A lower bound worked in full for the guanidinium ion (CH₆N₃⁺) with its H1–N1–C–N2 dihedral at 90°, (4e, 4o)

The model geometry is planar D3h, with these bond lengths in Å: each C–N 1.33; N1–H1, N1–H2, N2–H3, N2–H4, N3–H5, N3–H6 1.01. Angle: H1–N1–C 121°. From there the two halves turn rigidly about C–N1, until the dihedral H1–N1–C–N2 is 90°. H is the Coulomb Hamiltonian of 4 electrons in the 4 natural orbitals of a ¹A CASSCF/6-31G solution, with 14 inner orbitals (8 a, 6 b) kept full.

Orbitals (C2 labels; main atomic weights; outer means beyond the valence shells):
1 (b): N1 2p
2 (a): σ(C–N1); N1 2p 42%, C 2p 34%
3 (a): σ*(C–N1); N1 2p 29%, C 2p 29%, C 2s 22%
4 (b): outer N1 p

With E_pq = Σ_σ a†_pσ a_qσ, and leaving out the constant energy of the nuclei and inner orbitals, H = Σ h_pq E_pq + ½ Σ (pq|rs)(E_pq E_rs − δ_qr E_ps). The integrals below, rounded to whole millihartrees (mEh), define this finite model, whose lower bounds say nothing about the continuum. Those not related to them by permutation symmetry are zero.
h₁₁ = −2325, h₂₂ = −2899, h₃₃ = −1775, h₄₄ = −1247, h₁₄ = −422, h₂₃ = −311
(11|11) = 635, (22|22) = 748, (33|33) = 768, (44|44) = 511, (11|22) = 545, (11|33) = 572, (11|44) = 552, (22|33) = 731, (22|44) = 491, (33|44) = 527
(12|12) = 40, (13|13) = 29, (14|14) = 135, (23|23) = 181, (24|24) = 15, (34|34) = 33
(11|14) = 175, (11|23) = 141, (12|13) = 26, (12|24) = 9, (12|34) = 32, (13|24) = 18, (13|34) = 24, (14|22) = 126, (14|23) = 98, (14|33) = 162, (14|44) = 149, (22|23) = 58, (23|33) = 87, (23|44) = 114, (24|34) = 10

Enclose its lowest singlet energy E by a trial state and a certificate short enough to check.

Energy bounds are rounded outwards (lower ones down, upper ones up), and floors on eigenvalues and the certificate's constant are rounded down. Gaps come from the printed energies.

The determinant Φ with occupations |2200⟩ has E₀ = 2h₁₁ + 2h₂₂ + (11|11) + (22|22) + 4(11|22) − 2(12|12) = −6965. These orthogonal functions have its spin:
E₃₂²Φ/2, with coupling to Φ (23|23) = 181, lies −2h₂₂ + 2h₃₃ − (22|22) + (33|33) − 4(11|22) + 4(11|33) + 2(12|12) − 2(13|13) = 2398 above it
E₃₂E₄₁Φ, with squared norm 4 and coupling to Φ −2(13|24) + 4(14|23) = 356
E₄₁²Φ/2, with coupling to Φ (14|14) = 135
On Φ and these, H − E₀ has the lower triangle [0; 181, 2398; 356, 328, 9578; 135, 0, 328, 1866]. The coefficients 1, −0.07, −0.03, −0.07 give E ≤ −6965 − 33.331/1.0134 ≤ −6997.89. Full CI, which is numerically exact, gives E ≤ −6999.459, so the correlation energy E₀ − E is 34.459 mEh.

On 4 electrons, H is a sum over pairs of K = (h + h′)/3 + v, where h and h′ act on the pair's two electrons and v is their repulsion. A singlet has on average 3 singlet and 3 triplet pairs. Each costs at least K's lowest eigenvalue for its spin (the D condition). The normalized pair 11 has 2×(−2325)/3 + 635 = −915.0, and 12 has (−2325 − 2899)/3 + 545 ± 40. Here are K's blocks, as rounded lower triangles, each with a floor on its eigenvalues that was proved by exact elimination.
Singlet 11, 14, 22, 23, 33, 44: [−915.0; 48.6, −503.7; 40.0, 12.7, −1184.7; 36.8, 50.0, −64.6, −646.0; 29.0, 33.9, 181.0, −23.6, −415.3; 135.0, 11.8, 15.0, 14.1, 33.0, −320.3] ≥ −1235.2
Singlet 12, 13, 24, 34: [−1156.3; 63.3, −765.7; −5.7, 130.0, −876.0; 116.0, 45.3, 20.3, −447.3] ≥ −1184.8
Triplet 12, 13, 24, 34: [−1236.3; 11.3, −823.7; 23.7, −66.0, −906.0; −80.0, 2.7, 0.3, −513.3] ≥ −1247.4
Triplet 14, 23: [−773.7; 14.0, −1008.0] ≥ −1008.9
So E ≥ −3×1235.2 − 3×1247.4 = −7447.8, a gap of 1301% of the correlation energy.

Holes give the Q condition. The full shell has the Fock elements F₁₁ = −2325 + 635 + 2×545 − 40 + 2×572 − 29 + 2×552 − 135 = 1444, F₂₂ = −2899 + 748 + 2×545 − 40 + 2×731 − 181 + 2×491 − 15 = 1147, F₃₃ = −1775 + 768 + 2×572 − 29 + 2×731 − 181 + 2×527 − 33 = 2410, F₄₄ = −1247 + 511 + 2×552 − 135 + 2×491 − 15 + 2×527 − 33 = 2221, F₁₄ = 445 and F₂₃ = 308, and the energy tr(h + F) = −1024. Its 4 holes have −F for h and the same repulsion, and form 3 singlet and 3 triplet pairs.
Singlet 11, 14, 22, 23, 33, 44: [−327.7; 37.7, −534.7; 40.0, 12.7, −16.7; 36.8, 50.0, −63.2, −273.7; 29.0, 33.9, 181.0, −22.2, −838.7; 135.0, 0.9, 15.0, 14.1, 33.0, −969.7] ≥ −1002.5
Singlet 12, 13, 24, 34: [−278.7; 64.3, −683.7; −13.3, 130.0, −616.7; 116.0, 37.7, 21.3, −983.7] ≥ −1005.1
Triplet 12, 13, 24, 34: [−358.7; 12.3, −741.7; 31.3, −66.0, −646.7; −80.0, 10.3, 1.3, −1049.7] ≥ −1059.5
Triplet 14, 23: [−804.7; 14.0, −635.7] ≥ −805.9
So E ≥ −1024 − 3×1005.1 − 3×1059.5 = −7217.8, a gap of 634%.

Subtracting squares first does better. Let γ_pq = ⟨E_pq⟩ and Γ_pq,rs = Σ_στ ⟨a†_pσ a†_qτ a_sτ a_rσ⟩ = Γ_qp,sr = Γ_rs,pq in a real state, so that ⟨H⟩ = Σ h_pq γ_pq + ½ Σ (pr|qs) Γ_pq,rs. ‖B‖² is ⟨B†B⟩ summed over any spin components, and P†_pq = a†_p↑a†_q↓ + a†_q↑a†_p↓ (one term if p = q).
s₁ = ‖P†₂₃ + 0.16P†₂₂ + 0.03P†₃₃‖² = 2.0265 − 1.0256γ₂₂ − 1.0009γ₃₃ − 0.38γ₂₃ + 0.0128Γ₂₂,₂₂ + Γ₂₃,₂₃ + Γ₂₃,₃₂ + 0.00045Γ₃₃,₃₃ + 0.32Γ₂₂,₂₃ + 0.0048Γ₂₂,₃₃ + 0.06Γ₂₃,₃₃
s₂ = ‖P†₂₄ − 0.59P†₁₃ − 0.12P†₁₂‖² = 2.725 − 0.3625γ₁₁ − 1.0144γ₂₂ − 0.3481γ₃₃ − γ₄₄ + 0.24γ₁₄ − 0.1416γ₂₃ + 0.0144Γ₁₂,₁₂ + 0.0144Γ₁₂,₂₁ + 0.3481Γ₁₃,₁₃ + 0.3481Γ₁₃,₃₁ + Γ₂₄,₂₄ + Γ₂₄,₄₂ + 0.1416Γ₁₂,₁₃ − 0.24Γ₁₂,₂₄ + 0.1416Γ₁₂,₃₁ − 0.24Γ₁₂,₄₂ − 1.18Γ₁₃,₂₄ − 1.18Γ₁₃,₄₂
s₃ = ‖P†₁₁ + 0.09P†₁₄ + 0.07P†₄₄‖² = 1.0211 − 1.0081γ₁₁ − 0.013γ₄₄ − 0.1926γ₁₄ + 0.5Γ₁₁,₁₁ + 0.0081Γ₁₄,₁₄ + 0.0081Γ₁₄,₄₁ + 0.00245Γ₄₄,₄₄ + 0.18Γ₁₁,₁₄ + 0.07Γ₁₁,₄₄ + 0.0126Γ₁₄,₄₄
s₄ = ‖E₂₁ + 0.63E₃₄ + 0.09E₁₂‖² = γ₁₁ + 0.0081γ₂₂ + 0.3969γ₄₄ + 1.0081Γ₁₂,₂₁ + 0.3969Γ₃₄,₄₃ + 0.18Γ₁₁,₂₂ + 1.26Γ₁₃,₂₄ + 0.1134Γ₁₄,₂₃
s₅ = ‖E₂₃ + 0.62E₁₄ + 0.14E₃₂ + 0.12E₄₁‖² = 0.0144γ₁₁ + 0.0196γ₂₂ + γ₃₃ + 0.3844γ₄₄ + 0.3988Γ₁₄,₄₁ + 1.0196Γ₂₃,₃₂ + 0.1488Γ₁₁,₄₄ + 0.4136Γ₁₂,₄₃ + 1.2736Γ₁₃,₄₂ + 0.28Γ₂₂,₃₃
s₆ = ‖P†₂₂ − 0.16P†₂₃ + 0.09P†₃₃‖² = 1.0593 − 1.0256γ₂₂ − 0.0337γ₃₃ + 0.3488γ₂₃ + 0.5Γ₂₂,₂₂ + 0.0256Γ₂₃,₂₃ + 0.0256Γ₂₃,₃₂ + 0.00405Γ₃₃,₃₃ − 0.32Γ₂₂,₂₃ + 0.09Γ₂₂,₃₃ − 0.0288Γ₂₃,₃₃
s₇ = ‖E₂₄ − 0.32E₁₃ + 0.17E₂₁ − 0.02E₃₁‖² = 0.0293γ₁₁ + 0.1024γ₃₃ + γ₄₄ + 0.34γ₁₄ + 0.0289Γ₁₂,₂₁ + 0.1028Γ₁₃,₃₁ + Γ₂₄,₄₂ − 0.1088Γ₁₁,₂₃ + 0.0128Γ₁₁,₃₃ + 0.34Γ₁₂,₂₄ − 0.0068Γ₁₂,₃₁ − 0.04Γ₁₂,₃₄ − 0.64Γ₁₄,₃₂
s₈ = ‖P†₁₂ + 0.26P†₂₄ + 0.25P†₁₃ + 0.08P†₃₄‖² = 2.273 − 1.0625γ₁₁ − 1.0676γ₂₂ − 0.0689γ₃₃ − 0.074γ₄₄ − 0.56γ₁₄ − 0.5416γ₂₃ + Γ₁₂,₁₂ + Γ₁₂,₂₁ + 0.0625Γ₁₃,₁₃ + 0.0625Γ₁₃,₃₁ + 0.0676Γ₂₄,₂₄ + 0.0676Γ₂₄,₄₂ + 0.0064Γ₃₄,₃₄ + 0.0064Γ₃₄,₄₃ + 0.5Γ₁₂,₁₃ + 0.52Γ₁₂,₂₄ + 0.5Γ₁₂,₃₁ + 0.16Γ₁₂,₃₄ + 0.52Γ₁₂,₄₂ + 0.16Γ₁₂,₄₃ + 0.13Γ₁₃,₂₄ + 0.04Γ₁₃,₃₄ + 0.13Γ₁₃,₄₂ + 0.04Γ₁₃,₄₃ + 0.0416Γ₂₄,₃₄ + 0.0416Γ₂₄,₄₃
s₉ = ‖E₁₃ + 0.3E₂₄ + 0.16E₂₁ + 0.03E₃₁‖² = 0.0265γ₁₁ + γ₃₃ + 0.09γ₄₄ + 0.096γ₁₄ + 0.0256Γ₁₂,₂₁ + 1.0009Γ₁₃,₃₁ + 0.09Γ₂₄,₄₂ + 0.32Γ₁₁,₂₃ + 0.06Γ₁₁,₃₃ + 0.096Γ₁₂,₂₄ + 0.0096Γ₁₂,₃₁ + 0.018Γ₁₂,₃₄ + 0.6Γ₁₄,₃₂
s₁₀ = ‖E₁₄ − 0.62E₂₃ + 0.02E₃₂ + 0.02E₄₁‖² = 0.0004γ₁₁ + 0.0004γ₂₂ + 0.3844γ₃₃ + γ₄₄ + 1.0004Γ₁₄,₄₁ + 0.3848Γ₂₃,₃₂ + 0.04Γ₁₁,₄₄ + 0.0152Γ₁₂,₄₃ − 1.2392Γ₁₃,₄₂ − 0.0248Γ₂₂,₃₃

In ⟨H⟩ − 49.4s₁ − 172s₂ − 444.7s₃ − 208.7s₄ − 382s₅ − 390.4s₆ − 49s₇ − 46s₈ − 184s₉ − 70s₁₀, these coefficients change:
constant: −2.0265×49.4 − 2.725×172 − 1.0211×444.7 − 1.0593×390.4 − 2.273×46 ≥ −1541.01
γ₁₁: −2325 + 0.3625×172 + 1.0081×444.7 − 208.7 − 0.0144×382 − 0.0293×49 + 1.0625×46 − 0.0265×184 − 0.0004×70 ≈ −1986.01
γ₂₂: −2899 + 1.0256×49.4 + 1.0144×172 − 0.0081×208.7 − 0.0196×382 + 1.0256×390.4 + 1.0676×46 − 0.0004×70 ≈ −2233.56
γ₃₃: −1775 + 1.0009×49.4 + 0.3481×172 − 382 + 0.0337×390.4 − 0.1024×49 + 0.0689×46 − 184 − 0.3844×70 ≈ −2247.28
γ₄₄: −1247 + 172 + 0.013×444.7 − 0.3969×208.7 − 0.3844×382 − 49 + 0.074×46 − 0.09×184 − 70 ≈ −1431.05
γ₁₄: −844 − 0.24×172 + 0.1926×444.7 − 0.34×49 + 0.56×46 − 0.096×184 ≈ −808.19
γ₂₃: −622 + 0.38×49.4 + 0.1416×172 − 0.3488×390.4 + 0.5416×46 ≈ −690.13
Γ₁₁,₁₁: 317.5 − 0.5×444.7 = 95.15
Γ₁₂,₁₂: 545 − 0.0144×172 − 46 ≈ 496.52
Γ₁₂,₂₁: 40 − 0.0144×172 − 1.0081×208.7 − 0.0289×49 − 46 − 0.0256×184 ≈ −224.99
Γ₁₃,₁₃: 572 − 0.3481×172 − 0.0625×46 ≈ 509.25
Γ₁₃,₃₁: 29 − 0.3481×172 − 0.1028×49 − 0.0625×46 − 1.0009×184 ≈ −222.95
Γ₁₄,₁₄: 552 − 0.0081×444.7 ≈ 548.4
Γ₁₄,₄₁: 135 − 0.0081×444.7 − 0.3988×382 − 1.0004×70 ≈ −90.97
Γ₂₂,₂₂: 374 − 0.0128×49.4 − 0.5×390.4 ≈ 178.17
Γ₂₃,₂₃: 731 − 49.4 − 0.0256×390.4 ≈ 671.61
Γ₂₃,₃₂: 181 − 49.4 − 1.0196×382 − 0.0256×390.4 − 0.3848×70 ≈ −294.82
Γ₂₄,₂₄: 491 − 172 − 0.0676×46 ≈ 315.89
Γ₂₄,₄₂: 15 − 172 − 49 − 0.0676×46 − 0.09×184 ≈ −225.67
Γ₃₃,₃₃: 384 − 0.00045×49.4 − 0.00405×390.4 ≈ 382.4
Γ₃₄,₃₄: 527 − 0.0064×46 ≈ 526.71
Γ₃₄,₄₃: 33 − 0.3969×208.7 − 0.0064×46 ≈ −50.13
Γ₄₄,₄₄: 255.5 − 0.00245×444.7 ≈ 254.41
Γ₁₁,₁₄: 350 − 0.18×444.7 ≈ 269.95
Γ₁₁,₂₂: 40 − 0.18×208.7 ≈ 2.43
Γ₁₁,₂₃: 52 + 0.1088×49 − 0.32×184 ≈ −1.55
Γ₁₁,₃₃: 29 − 0.0128×49 − 0.06×184 ≈ 17.33
Γ₁₁,₄₄: 135 − 0.07×444.7 − 0.1488×382 − 0.04×70 ≈ 44.23
Γ₁₂,₁₃: 282 − 0.1416×172 − 0.5×46 ≈ 234.64
Γ₁₂,₂₄: 18 + 0.24×172 − 0.34×49 − 0.52×46 − 0.096×184 ≈ 1.04
Γ₁₂,₃₁: 52 − 0.1416×172 + 0.0068×49 − 0.5×46 − 0.0096×184 ≈ 3.21
Γ₁₂,₃₄: 36 + 0.04×49 − 0.16×46 − 0.018×184 ≈ 27.29
Γ₁₂,₄₂: 252 + 0.24×172 − 0.52×46 = 269.36
Γ₁₂,₄₃: 196 − 0.4136×382 − 0.16×46 − 0.0152×70 ≈ 29.58
Γ₁₃,₂₄: 64 + 1.18×172 − 1.26×208.7 − 0.13×46 ≈ −1.98
Γ₁₃,₃₄: 48 − 0.04×46 = 46.16
Γ₁₃,₄₂: 196 + 1.18×172 − 1.2736×382 − 0.13×46 + 1.2392×70 ≈ −6.79
Γ₁₃,₄₃: 324 − 0.04×46 = 322.16
Γ₁₄,₂₃: 64 − 0.1134×208.7 ≈ 40.33
Γ₁₄,₃₂: 36 + 0.64×49 − 0.6×184 = −43.04
Γ₁₄,₄₄: 298 − 0.0126×444.7 ≈ 292.4
Γ₂₂,₂₃: 116 − 0.32×49.4 + 0.32×390.4 = 225.12
Γ₂₂,₃₃: 181 − 0.0048×49.4 − 0.28×382 − 0.09×390.4 + 0.0248×70 ≈ 40.4
Γ₂₃,₃₃: 174 − 0.06×49.4 + 0.0288×390.4 ≈ 182.28
Γ₂₄,₃₄: 228 − 0.0416×46 ≈ 226.09
Γ₂₄,₄₃: 20 − 0.0416×46 ≈ 18.09
Sharing each, unrounded, among its equal moments gives new integrals, and a new K.
Singlet 11, 14, 22, 23, 33, 44: [−1133.71; 0.39, −681.59; 2.43, 12.73, −1132.70; −1.10, −1.35, −3.48, −1116.83; 17.33, 33.94, 40.40, −33.77, −733.39; 44.23, 16.26, 15.00, 14.14, 33.00, −445.21] ≥ −1137.16
Singlet 12, 13, 24, 34: [−1135.00; 3.91, −1124.80; 0.50, −4.39, −1131.32; 28.43, 49.46, 7.06, −749.53] ≥ −1137.15
Triplet 12, 13, 24, 34: [−685.01; 0.69, −678.90; 0.54, 2.40, −679.98; −1.15, −3.30, −11.02, −649.28] ≥ −685.11
Triplet 14, 23: [−499.65; 41.69, −527.19] ≥ −557.33
So E ≥ −1541.01 − 3×1137.16 − 3×685.11 = −7007.82, a gap of 24%, and with the short trial state −7007.82 ≤ E ≤ −6997.89.

What each square buys, with the weights optimized afresh each time:
square | E ≥ with those up to it | E ≥ with all but it
s₁ | −7357 | −7013.3
s₂ | −7326 | −7045.6
s₃ | −7318 | −7138.9
s₄ | −7151.9 | −7145.7
s₅ | −7098.3 | −7112.5
s₆ | −7067.3 | −7072.1
s₇ | −7032.6 | −7018.3
s₈ | −7029.5 | −7030.0
s₉ | −7009.8 | −7029.5
s₁₀ | −7007.7 | −7009.8

A semidefinite program over all squares of aa, a†a† and a†a (DQG) certifies −7000.045 (a gap of 1.7%, in 0.06 s). Adding T1 and T2′, the sums of two squares of cubic operators whose three-electron terms cancel, gives −6999.486 (a gap of 0.078%, in 0.2 s).